An acceptor in a spherical valence band under uniaxial strain

The Luttinger parameters are γ₁ = 1 and γ₂ = γ₃ = 0.3. With spin-3/2 matrices J, in effective atomic units, H = 0.875p² − 0.3(p·J)² + J_z² − 1/r. Enclose E, the lowest level with F_z = L_z + J_z = 1/2 and odd parity, in the 3D continuum.

Bounds are rounded outwards (lower ones down, upper ones up). Gaps and percentages come from the printed numbers.

The bands' inverse masses are 0.4 and 1.6. At p = 0 the states J_z = 3/2, 1/2, −1/2, −3/2 have energies 2.25, 0.25, 0.25 and 2.25, so the lowest edge is E₀ = 0.25. The kinetic energy is ½p·Gp for a 12×12 matrix G, whose symmetric choice has eigenvalues −0.2 (×4), 1.3 (×6) and 2.5 (×2). The momenta commute, so 0.6iε_abc J_c can be added to G_ab for free, which makes them 0.4 (×10) and 4 (×2).

The kinetic energy is at least 0.2p², and the sector's lowest Coulomb level has n = 2, so E ≥ −1/(2·0.4·2²) + 0.25 ≥ −0.0625. From above, the trial function r e^(−λr) with nℓ, m, spin = 2p, 1, −1/2 has ⟨H⟩ = 0.44λ² − 0.5λ + 0.25, and λ = 0.57 gives E ≤ 0.1080.

To prove E ≥ ε, show that H − ε has no negative eigenvalue. For a share t of the kinetic energy, write H − ε = [t(p² + λ²)/2 − 1/r] + W. The bracket is diagonal in the Sturmians, which are Coulomb functions with the common exponent λ and ⟨1/r⟩ = 1. Its entries are tλn − 1, with n = radial nodes + ℓ + 1, so only the first few are negative. W is a sum of squares ‖Xψ‖². Projecting each Xψ on a few Sturmians can only lower it, and leaves a finite matrix (Bazley–Fox).

Now every square is projected on n ≤ N + 1 and ℓ ≤ max ℓ + 1. The upper bound is Rayleigh–Ritz's on n ≤ N, with its own λ, and both are checked in interval arithmetic.
N | max ℓ | functions | λ | t | lower | upper | gap/binding | seconds, given λ
2 | 1 | 3 | 1 | 0.39 | 0.036 | 0.106 | 0.44 | 0.1
3 | 2 | 6 | 0.95 | 0.38 | 0.077 | 0.104 | 0.17 | 0.1
4 | 3 | 13 | 0.95 | 0.36 | 0.0868 | 0.0922 | 0.034 | 0.2
6 | 5 | 31 | 1.2 | 0.22 | 0.08945 | 0.09007 | 0.0039 | 0.2
8 | 6 | 53 | 1.2 | 0.22 | 0.089706 | 0.089818 | 7.0e-4 | 0.2
11 | 7 | 102 | 1.5 | 0.14 | 0.089751 | 0.0897684 | 1.1e-4 | 0.2
15 | 8 | 162 | 1.5 | 0.14 | 0.0897612 | 0.08976362 | 1.5e-5 | 0.3
21 | 9 | 300 | 2 | 0.08 | 0.08976275 | 0.089762957 | 1.3e-6 | 0.6
29 | 11 | 524 | 2.5 | 0.051 | 0.089762881 | 0.089762900 | 1.2e-7 | 1
The binding energy obeys 0.160237100 ≤ E₀ − E ≤ 0.160237119, and relative gaps use its lower end. The earlier lower bound falls short of the best upper one by 95.0% (heaviest mass).

At N = 15 and ε = 0.0897612, W = ½p·(G − 0.14)p + diag(2.0027388, 0.0027388, 0.0027388, 2.0027388).

Keeping only the lowest angular momenta, at N = 15 and the same λ, with t searched afresh:
max ℓ | its weight in ψ at N = 29 (uncertified) | lower | upper
1 | 0.9688 | 0.025 | 0.103
3 | 0.0304 | 0.0883 | 0.09022
5 | 7.6e-4 | 0.089733 | 0.089775

The best Ritz function's moments (uncertified), with the first trial's in brackets, are ⟨1/r⟩ ≈ 0.345 (0.285), ⟨r⟩ ≈ 3.75 (4.39), ⟨p²⟩ ≈ 0.501 (0.325), ⟨J_z⟩ ≈ −0.492 (−0.500) and ⟨J_z²⟩ ≈ 0.262 (0.250).

Other levels, bounded the same way:
sector | level | lower | upper | level − E ≥ | ≤
F_z = 3/2, even | 1 | 0.17795 | 0.17796 | 0.08818 | 0.08820
F_z = 1/2, even | 1 | −0.38266 | −0.38255 | −0.47243 | −0.47231
F_z = 3/2, odd | 1 | 0.09062 | 0.09063 | 0.00085 | 0.00087

The sector's lowest level of H + gJ_z² is concave in g, and its slope is the mean ⟨J_z²⟩. So the chords between lower bounds at ±g and E ≤ 0.089762900 enclose that mean.
g | lower at g | lower at −g | mean ≥ | ≤
0.3 | 0.167560421 | 0.009553055 | 0.2593 | 0.2674
0.03 | 0.097616711 | 0.081887010 | 0.26179 | 0.26253
0.003 | 0.090549223 | 0.088976318 | 0.262107 | 0.262194